Vibrational levels v = 0 to 6 of ²⁷Al²⁰⁸Pb

The ⁴Σ⁻ state of ²⁷Al²⁰⁸Pb, not rotating and with electron spin ignored, is modelled in cm⁻¹ on the whole line by

H = −1.016 d²/dx² + V, V = 15350y² + 300y³ + 900y⁴ + 1000y⁵ + 800y⁶, y = 1 − e⁻ˣ < 1.

Here x = 1.2(r − 2.709) for a bond length r in Å, and the reduced mass 23.883 u gives the kinetic coefficient K = 1.016. V was fitted to CCSD(T)/def2-TZVPP energies from 2.46 to 3.17 Å (rms error 0.2 cm⁻¹ about its unrounded minimum) and made to keep a single well outside that range; the rounded numbers define H.

Enclose the eigenvalues E₀ < … < E₆. Could a single Morse curve have these 7 levels? All claims are about this model, not about experiment.

Bounds, including derived ones and any figure marked "at least", are rounded outwards (lower ones down, upper ones up). Unless stated otherwise, widths and differences come from the printed numbers.

A lower bound on E₆ from a trial function needs one on E₇ first. The Morse curve M = 15400(y + 0.0007)² − 3 lies under V, since V − M ≈ 2.992 − 21.56y − 50y² + 300y³ + 900y⁴ + 1000y⁵ + 800y⁶ is never negative for y ≤ 1 (Sturm's theorem). Its levels, 250.3463(v + ½) − 1.016(v + ½)² − 3, are lower bounds by the min–max principle: E₀ ≥ 121.9, E₁ ≥ 370.2, E₂ ≥ 616.5, E₃ ≥ 860.7, E₄ ≥ 1102.9, E₅ ≥ 1343.1, E₆ ≥ 1581.3 and E₇ ≥ 1817.4.

As trial functions take φ_v = exp(−(122.9 − v)x − 123.3e⁻ˣ) L_v^(245.8 − 2v)(246.6e⁻ˣ), with L a Laguerre polynomial. They are the eigenfunctions of a Morse curve close to 15446(y + 0.000811)², and their mean energies ε and variances σ² are rational. Kato's inequalities, ε − σ²/(β − ε) ≤ E_v ≤ ε + σ²/(ε − α) for E_(v−1) ≤ α < ε < β ≤ E_(v+1), pass each level's best bound so far to its neighbour. Going down, the first step is 1586.07532 − 11.225/(1817.4 − 1586.07532) for E₆. Going up from E₀ ≤ 124.6860, the first step is 372.65720 + 4.9031/247.9712 for E₁.

v | ε | σ² | lower | upper
0 | 124.68593 | 2.056 | 124.6776 | 124.6860
1 | 372.65720 | 4.9031 | 372.6372 | 372.6770
2 | 618.85054 | 5.7163 | 618.8271 | 618.8738
3 | 863.27773 | 5.1332 | 863.2565 | 863.2988
4 | 1105.95024 | 4.4315 | 1105.9318 | 1105.9686
5 | 1346.87918 | 5.5703 | 1346.8558 | 1346.9024
6 | 1586.07532 | 11.225 | 1586.0267 | 1586.1223

Lehmann's method uses all functions at once: if (H − λ)(H − 1817.4) is negative on a j-dimensional space, at least j levels lie between λ and 1817.4, and as at most 7 lie below that, E_(7−j) > λ. Take exp(−(116.9 + k)x − 123.3e⁻ˣ) for k = 0, …, N − 1, which span φ₀ to φ₆ at N = 7. With Ritz values from above, the widths for some of the levels, in parts per million of the fundamental (248.0 cm⁻¹), are as follows. The first row is the table above, and the others are taken before rounding. Only the first row's time includes optimizing the exponents.

functions | E₀ | E₁ | E₃ | E₄ | E₅ | E₆ | time
one each | 34 | 160 | 170 | 150 | 190 | 390 | 700 ms
N = 7 | <0.001 | <0.001 | 0.11 | 14 | 38 | 170 | 10 ms
N = 11 | <0.001 | <0.001 | <0.001 | <0.001 | 0.0020 | 4.7 | 10 ms
N = 15 | <0.001 | <0.001 | <0.001 | <0.001 | <0.001 | <0.001 | 20 ms

For v = 2, 3 and 4, ε is provably below E_v (by up to 0.0023), so the mean alone would have been a false upper bound. The best of these enclosures for ²⁷Al²⁰⁸Pb, rounded outwards, are:

v | E_v | E_v − 2E_(v−1) + E_(v−2)
0 | [124.67800, 124.67801] | –
1 | [372.65372, 372.65373] | –
2 | [618.85089, 618.85090] | [−1.77857, −1.77853]
3 | [863.28005, 863.28006] | [−1.76803, −1.76799]
4 | [1105.95122, 1105.95123] | [−1.75801, −1.75797]
5 | [1346.87401, 1346.87402] | [−1.74840, −1.74836]
6 | [1586.05753, 1586.05754] | [−1.73929, −1.73925]

A Morse spectrum has equal second differences, so these levels are not one. Extrapolating it from the lowest three gives 15E₂ − 24E₁ + 10E₀ for v = 6. That lies in [1585.85383, 1585.85432], and is too low by at least 0.20 cm⁻¹.

Gaps and ratios use the printed bounds unless stated. Intermediate decimals and uncertified values are each rounded from full precision.